Spectral gap of a quantum graph with 14 vertices and 16 wires

The wires are CJ, EF, EH, GL of length 1; AB, AG, CD, DE, EG of length 2; AI, BC, BE, DK, HI, HM, IN of length 3. The Hamiltonian is −d²/dx², with ψ continuous and outgoing slopes that add up to zero at each vertex, so λ₁ = 0. Bound the gap λ₂. How far does it rise when two vertices are merged?

Bounds are rounded outwards (lower ones down, upper ones up). Percentages and ratios come from the printed bounds.

Cutting CJ, DK, EF, GL, HM or IN disconnects the graph, so rearrangement compares it only with an interval of the same length 35 (Nicaise): λ₂ ≥ π²/1225 ≥ 0.00805.

From above, take ψ linear on each wire, with A = 2, B = −2, C = −7, D = −7, E = −1, F = −1, G = 1, H = 2, I = 7, J = −7, K = −10, L = 1, M = 3, N = 11.

wire | ℓ | ∫ψ′² | ∫ψ | ∫ψ²
AB | 2 | 8 | 0 | 8/3
AG | 2 | 1/2 | 3 | 14/3
AI | 3 | 25/3 | 27/2 | 67
BC | 3 | 25/3 | −27/2 | 67
BE | 3 | 1/3 | −9/2 | 7
CD | 2 | 0 | −14 | 98
CJ | 1 | 0 | −7 | 49
DE | 2 | 18 | −8 | 38
DK | 3 | 3 | −51/2 | 219
EF | 1 | 0 | −1 | 1
EG | 2 | 2 | 0 | 2/3
EH | 1 | 9 | 1/2 | 1
GL | 1 | 0 | 1 | 1
HI | 3 | 25/3 | 27/2 | 67
HM | 3 | 1/3 | 15/2 | 19
IN | 3 | 16/3 | 27 | 247
all | 35 | 143/2 | −15/2 | 889

With its mean removed, λ₂ ≤ (143/2)/(889 − (−15/2)²/35) = 2002/24847 ≤ 0.08058.

On all such functions, ∫ψ′² − 0.078∫ψ² has the diagonal (1.151, 0.9587, 1.677, 1.151, 3.099, 0.974, 1.87, 1.485, 0.766, 0.974, 0.2553, 0.974, 0.2553, 0.2553) and the off-diagonals −1.013 for ℓ = 1, −0.526 for ℓ = 2 and −0.3723 for ℓ = 3. Of its pivots 1.15, 0.718, 1.48, 0.965, 2.52, 0.566, 1.21, 0.591, −0.033, 7.45, 0.286, 0.398, 0.150, 0.015, one is negative, so these functions' gap exceeds 0.078. The rest of a general ψ vanishes at the vertices, adds its energy without a cross term, and costs at least π²/9. By Cauchy–Schwarz, 1/λ₂ ≤ 1/0.078 + 9/π², so λ₂ ≥ 0.07282. Dividing the wires into equal elements, the same two arguments give:

length | nodes | lower | upper | width/upper | time
1 | 33 | 0.07612 | 0.07673 | 0.79% | 8 ms
1/2 | 68 | 0.07620 | 0.07636 | 0.21% | 6 ms
1/4 | 138 | 0.076228 | 0.076266 | 0.050% | 20 ms
1/8 | 278 | 0.0762335 | 0.0762428 | 0.012% | 60 ms

On a wire of length ℓ, a solution of energy k² is fixed by its end values, which allows an exact count. The number of levels below k² is Σ⌊kℓ/π⌋ plus the number of negative Gaussian pivots of the vertex matrix with diagonal Σ cot kℓ and off-diagonals −1/sin kℓ.

Here every kℓ is below π, so only the pivots count.

k | pivots, A to N | count
0.2761 | 4.16, 2.59, 5.36, 3.49, 9.08, 2.05, 4.35, 2.10, −0.272, 12.9, 0.995, 1.42, 0.523, 0.00011 | 1
0.27611 | 4.16, 2.59, 5.36, 3.49, 9.08, 2.05, 4.35, 2.10, −0.272, 12.9, 0.995, 1.42, 0.522, −4.4×10⁻⁵ | 2

The count alone gives 0.0762312 ≤ λ₂ ≤ 0.0762368, and its lower bound is 9.5 times the first one. The elements' best lower bound is sharper, so in all 0.0762335 ≤ λ₂ ≤ 0.0762368.

Merging is one constraint, so the new gap lies between λ₂ and λ₃. The same count gives λ₃ ≤ 0.1459, and is repeated for seven of the 91 pairs, starting where the trial ψ differs most.

merged | trial ψ at its vertices | new λ₂ ≥ | new λ₂ ≤ | change of midpoint
K with N | −10, 11 | 0.13073 | 0.13074 | +71%
H with K | 2, −10 | 0.098097 | 0.098099 | +29%
C with H | −7, 2 | 0.097612 | 0.097613 | +28%
G with J | 1, −7 | 0.088399 | 0.088400 | +16%
B with D | −2, −7 | 0.084104 | 0.084105 | +10%
B with L | −2, 1 | 0.078186 | 0.078187 | +2.6%
A with L | 2, 1 | 0.076723 | 0.076724 | +0.64%

Among these, the largest rise is 71%, for K with N.